Choosing N-representability conditions beyond P, Q and G: 7 electrons in 7 orbitals of VH₃⁻

VH₃⁻, trigonal planar at the metal. It lies in the xz plane. Bond lengths in Å: V–H3, V–H4 1.68. We keep 7 electrons in 7 delocalized ROHF/def2-SVP orbitals of the doublet, named by their main parts, and freeze the other 20. Filled in the mean field: 1 = σ(V–H3) + σ(V–H4), 2 = σ(V–H3) − σ(V–H4), 3 = d(V). Half filled: 4 = dxy(V). Empty: 5 = d′(V), 6 = dyz(V), 7 = dxz(V).

H = Σ h_pq E_pq + ½ Σ (pq|rs)(E_pq E_rs − δ_qr E_ps), where E_pq = a_p†a_q + b_p†b_q, and a and b annihilate up and down electrons. Our bounds are for this finite model, defined by these rounded integrals, with h_pq = h_qp, (pq|rs) = (qp|rs) = (rs|pq) and all others zero. Repulsion integrals under 2 were replaced by their mean field. All energies are in millihartree.
h11 = −2092, h22 = −2054, h33 = −2577, h44 = −2742, h55 = −2609, h66 = −2656, h77 = −2604, h13 = −110, h15 = −189, h27 = 272, h35 = 68
(11|11) = 365, (11|22) = 370, (11|33) = 309, (11|44) = 330, (11|55) = 330, (11|66) = 317, (11|77) = 333, (22|22) = 376, (22|33) = 306, (22|44) = 327, (22|55) = 326, (22|66) = 314, (22|77) = 333, (33|33) = 626, (33|44) = 626, (33|55) = 588, (33|66) = 627, (33|77) = 596, (44|44) = 733, (44|55) = 653, (44|66) = 654, (44|77) = 645, (55|55) = 652, (55|66) = 614, (55|77) = 626, (66|66) = 685, (66|77) = 623, (77|77) = 667
(12|12) = 173, (13|13) = 7, (14|14) = 5, (15|15) = 21, (16|16) = 4, (17|17) = 15, (23|23) = 3, (24|24) = 6, (25|25) = 6, (26|26) = 3, (27|27) = 31, (34|34) = 27, (35|35) = 29, (36|36) = 14, (37|37) = 22, (45|45) = 18, (46|46) = 27, (47|47) = 26, (56|56) = 30, (57|57) = 17, (67|67) = 25
(11|13) = 10, (11|27) = 3, (11|35) = −11, (22|13) = 10, (22|27) = 6, (22|35) = −12, (33|13) = 38, (33|15) = 53, (33|27) = −83, (33|35) = −18, (44|13) = 37, (44|15) = 71, (44|27) = −90, (44|35) = −8, (55|13) = 34, (55|15) = 68, (55|27) = −85, (55|35) = −22, (66|13) = 39, (66|15) = 55, (66|27) = −89, (66|35) = −19, (77|13) = 34, (77|15) = 62, (77|27) = −92, (77|35) = −32
(12|17) = 36, (12|23) = −5, (12|25) = −15, (12|37) = −10, (12|46) = −9, (12|57) = −5, (13|15) = 2, (13|27) = −9, (14|26) = −2, (14|34) = −3, (14|45) = 4, (14|67) = 3, (15|27) = −15, (16|24) = −2, (17|23) = −4, (17|25) = −4, (17|37) = 3, (17|46) = 4, (17|57) = 4, (23|37) = −5, (23|46) = −3, (23|57) = −2, (24|47) = −6, (24|56) = 5, (25|57) = −2, (26|34) = 4, (26|45) = −2, (26|67) = −7, (27|35) = 7, (34|45) = −7, (34|67) = −12, (37|46) = 10, (37|57) = 4, (45|67) = 6, (46|57) = 6, (47|56) = −13

How cheaply can we bound the energy E of the lowest doublet to within 2? The variational 2-RDM (two-electron reduced density matrix) lower bound, or bootstrap, is a semidefinite program. Its unknowns are the one- and two-body moments (expectation values), and it minimizes ⟨H⟩ under conditions that the true state meets. The moments that it finds, the minimizer, need not be those of any state. They can be taken real, and averaged over spin rotations and the changes of orbitals' signs that leave H unchanged. For an open shell, averaging over rotations makes the program smaller but the bound weaker. We start with the sum rules ⟨N⟩ = 7, ⟨E_pq N⟩ = 7⟨E_pq⟩ and ⟨S²⟩ = ¾, and with ⟨O†O⟩ ≥ 0 for every O that removes two electrons (the P condition), adds two (Q) or moves one (G). At each step we try further conditions, going on to larger ones, up to a limit, if none gains much. We shortlist them by their results, and from that list keep the cheapest that meets the target, or else the cheapest that gains at least half as much as the best.

For orbital 1, say, α1 = a1†a1, β1 = b1†b1, α1′ = 1 − α1, n1 = E11, m1 = 2 − n1, q1 = n1 − 1, S1 is its spin, and z1, s1 and d1 project on zero, single and double occupation. A configuration lists the number of electrons in each orbital. The upper bound comes from a truncated configuration-interaction (CI) trial state, here CI in the configurations 2221000, 2201020, 2211100, 2210011, 2201200, 2201002, 1211020, 2200111, 2021002, 2121001, 1121101 and 2111101, at −8733.18. Its main configurations, with their weights rounded down, are 2221000 86.4%, 2201020 7.2%, 2211100 2.7%, 2210011 1.6%, 2201200 1.1%, 2201002 0.39%. We build several such states with the help of full CI, which is affordable here, and pick one with a small error. Full CI also guides the search, by showing how much is left to gain. Numbers are computed in floating point unless they are called proved. Proved bounds are rounded outwards. Unproved energies and gains can be off by 1 in their last digit, as we round them so that they add up. Working uses the printed numbers, an expectation value given without working uses the unrounded moments, and a 0 may be a small number rounded.

Step 1. P, Q and G give −8746.04, which leaves a gap of 12.86. We show a few of the moments, rounded, in units of 10⁻⁴. We mostly pick ones that differ a lot from the trial state's, or that a test below depends on.
moment | meaning | trial state | minimizer
m3 | holes in d(V) | 2233 | 8387
n6 | electrons in dyz(V) | 1644 | 5995
q4 | excess electrons in dxy(V) | −171 | 209
m3n5 | holes in d(V) times electrons in d′(V) | 770 | 2560
m3n6 | holes in d(V) times electrons in dyz(V) | 3102 | 10627
E31 | an electron from orbital 1 to d(V) | −131 | −808
E43² | a pair from d(V) to dxy(V) | 0 | −2814
Against the trial state, the minimizer changes the terms of H that move no electrons by +18.8. Among the others, it saves most on moving a pair from d(V) to dxy(V) (−7.6), then an electron from orbital 1 to d(V) (−5.2), then a pair from dxy(V) to dyz(V) (−5.1).

To find the numbered tests, we scan thousands of simple inequalities at the minimizer, and pick a few that it breaks, favouring short ones with a large estimated gain.

(1) X = α3′ + β3′ − α5 − α6 − β6 takes integer values, so X(X − 1) ≥ 0.
⟨½X(X − 1)⟩ = ⟨α5 + α6 + β6 + α3′β3′ − α3′α5 − β3′α5 − α3′α6 − β3′α6 − α3′β6 − β3′β6 + α5α6 + α5β6 + α6β6⟩ = 698 + 2998 + 2998 + 2986 − 692 − 588 − 2916 − 2398 − 2398 − 2916 + 306 + 258 + 1317 = −347, which is impossible. The trial state gives 55.

(2) An orbital that is empty or doubly occupied acts as a spin ½ (Anderson's pseudospin), which adding a pair flips. W = ¼[(n3 − 1)(n4 − 1) − (E34² + E43²)] is a product of the pseudospins of d(V) and dxy(V). It is ¼ or −¾ if neither is singly occupied, and otherwise 0. So W ≤ ¼(1 − s4).
⟨¼(1 − s4) − W⟩ = ⟨¼ − ¼ q4 − ¼ s4 + ¼ m3q4 + ½ E43²⟩ = 2500 − ¼(209) − ¼(8218) + ¼(159) + ½(−2814) = −974, which is impossible. The trial state gives 40.

Erdahl's T1 condition is ⟨O†O + OO†⟩ ≥ 0 for any sum O of products of three annihilators. The three-body terms cancel. T2 is like T1, but for products of a creator followed by two annihilators. Braces limit O to some orbitals. Three sets in braces give the orbitals for each of O's three factors. Doublet or quartet limits O to that spin. We can ask that a few orbitals have a positive reduced density matrix, with only the electron numbers and spins that the other orbitals can complete. Its higher moments are new unknowns, shared with any other condition on those orbitals.
A condition's cost is its number of Lagrange multipliers: one for an equation or inequality, and r(r + 1)/2 for each spin block with r rows, which makes 3724 for P, Q and G. Its least eigenvalue is that of its matrix at the current minimizer, in the moments' units, with a row for each distinct product of operators. Its gain is the rise in the bound when we add it and solve again. A density matrix has a row for each allowed state. Higher moments are chosen to make the least eigenvalue as large as possible, even where kept conditions share them.
To search for good orbitals for a type of condition, we estimate the gains of many choices, solve with up to three of the most promising, and list the best. Other candidates may just take the orbitals of a numbered test. In all we solve with 14 conditions, and list 8.
condition | cost | least eigenvalue | gain
(1) alone | 1 | – | 0.14
density matrix of {3,4} | 15 | −487 | 1.03
T1 on {3,4,6} | 37 | −586 | 1.60
(2) for every choice of orbitals | 42 | – | 2.28
density matrix of {3,5,6} | 105 | −40 | 1.40
density matrix of {3,4,6} | 105 | −123 | 3.04
quartet T2 on {3,4,5,6,7}†{3,6}{5,6} | 120 | −104 | 0.21
doublet T2 on {3,4,6} | 378 | −1544 | 2.13
We keep T1 on {3,4,6}, and the gap falls to 11.26.

Step 2.
moment | meaning | trial state | minimizer
m3 | holes in d(V) | 2233 | 7103
n6 | electrons in dyz(V) | 1644 | 4682
S2·S3 | spin correlation of orbital 2 and d(V) | 0 | −58
E31 | an electron from orbital 1 to d(V) | −131 | −704
E64² | a pair from dxy(V) to dyz(V) | 0 | −1361

(3) W = 3 S2·S3 + 2 S2·S6 vanishes unless orbital 2 has an unpaired electron. If only orbital 3 has one too, W ≥ −9/4, and if only 6 has, W ≥ −3/2. If both have, W is 5/4 in the quartet and −5/4 ± ½√7 in the doublets. So, rounding down, W ≥ −(21/8) s2.
⟨(21/8) s2 + 3 S2·S3 + 2 S2·S6⟩ = (21/8)(49) + 3(−58) + 2(−69) ≈ −183, which is impossible. The trial state gives 39. Mixing in 183/222 ≈ 82% of the trial state would repair it, so alone it can close at most that much of the gap.

(4) W = ¼[(n4 − 1)(n6 − 1) − (E46² + E64²)] is a product of the pseudospins of dxy(V) and dyz(V). It is ¼ or −¾ if neither is singly occupied, and otherwise 0. So W ≤ ¼(1 − s4).
⟨¼(1 − s4) − W⟩ = ⟨¼ + ¼ q4 − ¼ s4 − ¼ q4n6 + ½ E64²⟩ = 2500 + ¼(218) − ¼(8295) − ¼(134) + ½(−1361) ≈ −233, which is impossible. The trial state gives 43.

We solve with 14 conditions, and list 8.
condition | cost | least eigenvalue | gain
(3) alone | 1 | – | 0.13
density matrix of {4,6} | 15 | −127 | 0.17
(4) for every choice of orbitals | 42 | – | 0.69
density matrix of {2,3,6} | 105 | −7.2 | 0.19
density matrix of {3,4,5} | 105 | −55 | 2.29
T1 on {3,4,5,6} | 220 | −357 | 0.76
doublet T2 on {3,4,6} | 378 | −364 | 0.53
quartet T2 on {5,6,7}†{3,5,6,7}{4,5,6,7} | 465 | −109 | 0.42
We keep the density matrix of {3,4,5}, and the gap falls to 8.97.

Step 3.
moment | meaning | trial state | minimizer
m3 | holes in d(V) | 2233 | 6534
n6 | electrons in dyz(V) | 1644 | 4369
q4 | excess electrons in dxy(V) | −171 | 564
q4n7 | excess electrons in dxy(V) times electrons in dxz(V) | −171 | −1071
E31 | an electron from orbital 1 to d(V) | −131 | −656

(5) X = q4 + n7, the electrons in dxy(V) and dxz(V) less 1, takes integer values, so X² ≥ X.
⟨X⟩ = ⟨q4 + n7⟩ = 564 + 1198 = 1762
⟨X²⟩ = ⟨1 + n7 − s4 + 2 d7 + 2 q4n7⟩ = 10000 + 1198 − 8899 + 2(148) + 2(−1071) = 453
⟨½X(X − 1)⟩ = ½(453) − ½(1762) = −654.5, which is impossible. The trial state gives 47.

We solve with 20 conditions, and list 10.
condition | cost | least eigenvalue | gain
(5) alone | 1 | – | 0.29
(5) for every choice of orbitals | 21 | – | 0.29
T1 on {4,6,7} | 37 | −342 | 0.13
density matrix of {3,4,6} | 105 | −57 | 0.78
T1 on {3,4,5,6} | 220 | −83 | 0.16
doublet T2 on {4,6,7}†{3,4,6}{3,4,6} | 378 | −455 | 0.72
quartet T2 on {3,6,7}†{3,5,6,7}{4,5,6,7} | 465 | −231 | 0.67
T1 on {2,3,4,6,7} | 875 | −479 | 1.08
density matrix of {3,4,6,7} | 943 | −21 | 3.93
quartet T2 on {3,4,5,6,7} | 1275 | −256 | 1.29
We keep the density matrix of {3,4,6,7}, and the gap falls to 5.04.

Step 4.
moment | meaning | trial state | minimizer
m3 | holes in d(V) | 2233 | 3952
n6 | electrons in dyz(V) | 1644 | 3119
z2 | orbital 2 empty | 7 | 28
S2·S6 | spin correlation of orbital 2 and dyz(V) | 0 | −73
E31 | an electron from orbital 1 to d(V) | −131 | −427
Against the trial state, the minimizer changes the terms of H that move no electrons by +10.4. Among the others, it saves most on moving an electron from orbital 1 to d(V) (−2.3), then an electron from orbital 2 to dxz(V) (−1.9), then two electrons from dxy(V) and dyz(V) to d′(V) and dxz(V) (−1.8).

(6) The spin of dyz(V) can couple to orbital 2 only while that holds one electron, and S2·S6 is −¾ in a singlet and ¼ in a triplet. So S2·S6 ≥ −¾ s2.
⟨¾ s2 + S2·S6⟩ = ¾(61) + (−73) = −27.25, which is impossible. The trial state gives 11.3. So alone it can close at most 27.25/38.55 ≈ 71% of the gap.

T2′ extends T2 by letting each of its two squares add its own single annihilators, on any of the same orbitals, to O. Three-positivity is ⟨O†O⟩ ≥ 0 for every O with terms of degree one and three, with the three-body moments as new unknowns.
We solve with 23 conditions, and list 12.
condition | cost | least eigenvalue | gain
(6) alone | 1 | – | 0.03
T1 on {2,3,4,6,7} | 875 | −33 | 0.16
density matrix of {2,3,6,7} | 943 | −0.64 | 0.48
quartet T2 on {2,3,6}†{1,3,4,5,6}{2,3,4,5,6} | 1035 | −29 | 0.32
three-positivity on {2,6,7} | 1094 | −21 | 0.15
doublet T2 on {3,4,5,6}†{3,6}{3,5,6,7} | 1176 | −68 | 0.06
density matrices of {1,2,4,6} and {2,3,6,7} | 1886 | −0.64 | 0.59
doublet T2 on {4,5,6,7}†{3,4,6}{5,6,7} | 2346 | −18 | 0.01
T1 on {2,3,4,5,6,7} | 2695 | −50 | 0.77
quartet T2 on {1,2,3,6,7}†{1,3,4,6,7}{2,3,4,6,7} | 2850 | −34 | 0.41
all of T1 | 6958 | −60 | 1.37
T2′ on {2,4,5,7}†{2,3,5,6,7}{2,3,5,6,7} | 7148 | −122 | 0.29
We keep T1 on {2,3,4,5,6,7}, and the gap falls to 4.27.

Step 5.
moment | meaning | trial state | minimizer
m3 | holes in d(V) | 2233 | 3824
n6 | electrons in dyz(V) | 1644 | 3036
S1·S3 | spin correlation of orbital 1 and d(V) | −10 | −44
S1·S4 | spin correlation of orbital 1 and dxy(V) | −1 | −61
E31 | an electron from orbital 1 to d(V) | −131 | −439

(7) While orbital 1 holds one electron, the other orbitals have spin 0 or 1, to make ½ in all. Then S1·S = ½(S² + S1² − (S − S1)²) is ¾ or −¼. So S1·S ≥ −¼ s1.
⟨S1·S⟩ = ⟨¾ s1 + S1·S2 + S1·S3 + S1·S4 + S1·S5 + S1·S6 + S1·S7⟩ = ¾(77) + (−2) + (−44) + (−61) + (−23) + (−10) + (−14) ≈ −96
⟨¼ s1 + S1·S⟩ = ¼(77) + (−96) ≈ −77, which is impossible. The trial state gives 3.1.

We solve with 11 conditions, and list 8.
condition | cost | least eigenvalue | gain
(7) alone | 1 | – | 0.23
(7) for every choice of orbitals | 7 | – | 0.36
T1 on {1,3,4,5,6} | 875 | −11 | 0.05
density matrices of {1,2,4,6} and {1,3,4,5} | 1886 | −0.68 | 0.68
all of T1 | 6958 | −27 | 0.60
doublet T2 on {3,4,5,6,7}†{3,4,5,6}{3,4,5,6,7} | 7260 | −111 | 0.20
quartet T2 on {1,2,3,5,6,7}†{1,3,4,5,6,7}{2,3,4,5,6,7} | 8001 | −25 | 0.38
quartet T2 | 10878 | −25 | 0.47
We keep (7) for every choice of orbitals, and the gap falls to 3.91.

Step 6.
moment | meaning | trial state | minimizer
m3 | holes in d(V) | 2233 | 3706
n6 | electrons in dyz(V) | 1644 | 2948
m3n6 | holes in d(V) times electrons in dyz(V) | 3102 | 5182
E31 | an electron from orbital 1 to d(V) | −131 | −412
E74E56 | electrons from dxy(V) to dxz(V) and from dyz(V) to d′(V) | 101 | 533

(8) This tests the amplitude for moving two electrons from dxy(V) and dyz(V) to d′(V) and dxz(V) with the T1 operators u = a1a5a7, v = a1a4a6 and w = a3a5a7, writing (u,v) for ⟨u†v + vu†⟩.
(u,u) = ⟨α1α5α7 + α1′α5′α7′⟩ = ⟨α1′ − α1′α5 − α1′α7 + α5α7⟩ = 50 − 32 − 25 + 46 = 39
(v,v) = ⟨α1α4α6 + α1′α4′α6′⟩ = ⟨α1′ − α1′α4 − α1′α6 + α4α6⟩ = 50 − 29 − 17 + 694 = 698
(w,w) = ⟨α3α5α7 + α3′α5′α7′⟩ = ⟨α3′ − α3′α5 − α3′α7 + α5α7⟩ = 1853 − 320 − 178 + 46 = 1401
(u,v) = ⟨a5†a7†a6a4⟩ = −160
(u,w) = ⟨−a3†a1 + a3†a1α5 + a3†a1α7⟩ = −(−206) + (−40) + (−40) = 126
(v,w) = 0
For O = 9u + 2v − w, (O,O) = 81(39) + 4(698) + 1401 + 36(−160) − 18(126) − 4(0) = −676, which is impossible. The trial state gives 644. So alone it can close at most 676/1320 ≈ 51% of the gap.

We solve with 6 conditions, and list 5.
condition | cost | least eigenvalue | gain
(8) alone | 1 | – | 0.05
(8) with any coefficients | 6 | −8.5 | 0.05
three-positivity on {1,3,4,5} | 5732 | −29 | 0.36
all of T1 | 6958 | −26 | 0.59
doublet T2 | 58996 | −157 | 1.19
We keep doublet T2, and the gap falls to 2.72.

We stop here, as the conditions have grown too costly.

These six additions cost 62783, and fall short of the target. Leaving out each addition in turn would lose 0.00, 0.23, 0.30, 0.02, 0.24 and 1.19. For comparison, P, Q and G would leave 8.03 with all of T1 at a cost of 6958, or 2.04 with all of T2′ at a cost of 74781.

For the member of the multiplet with Sz = S, which S₊ annihilates, instead of the average over rotations, P, Q and G alone would cost 10675 and leave an energy gap of 4.90.

For the conditions that we kept, the Lagrange multipliers write H as a constant plus terms with nonnegative expectation values (a sum-of-squares certificate, too long to print). Rounding them and the trial state, checking in exact arithmetic and rounding the result outwards proves −8735.90 ≤ E ≤ −8733.17.
Evaluating the certificate in the trial state shows where the remaining gap is, rounded so as to add up: 0.12 in P, 0.30 in Q, 0.53 in G, 0.04 in the density matrix of {3,4,5}, 0.11 in the density matrix of {3,4,6,7}, 0.07 in T1 on {2,3,4,5,6,7}, 0.02 in (7) for every choice of orbitals and 1.53 in doublet T2. The other condition has under 0.01. Full CI gives −8734.43, so 1.25 of the gap is the trial state's own error.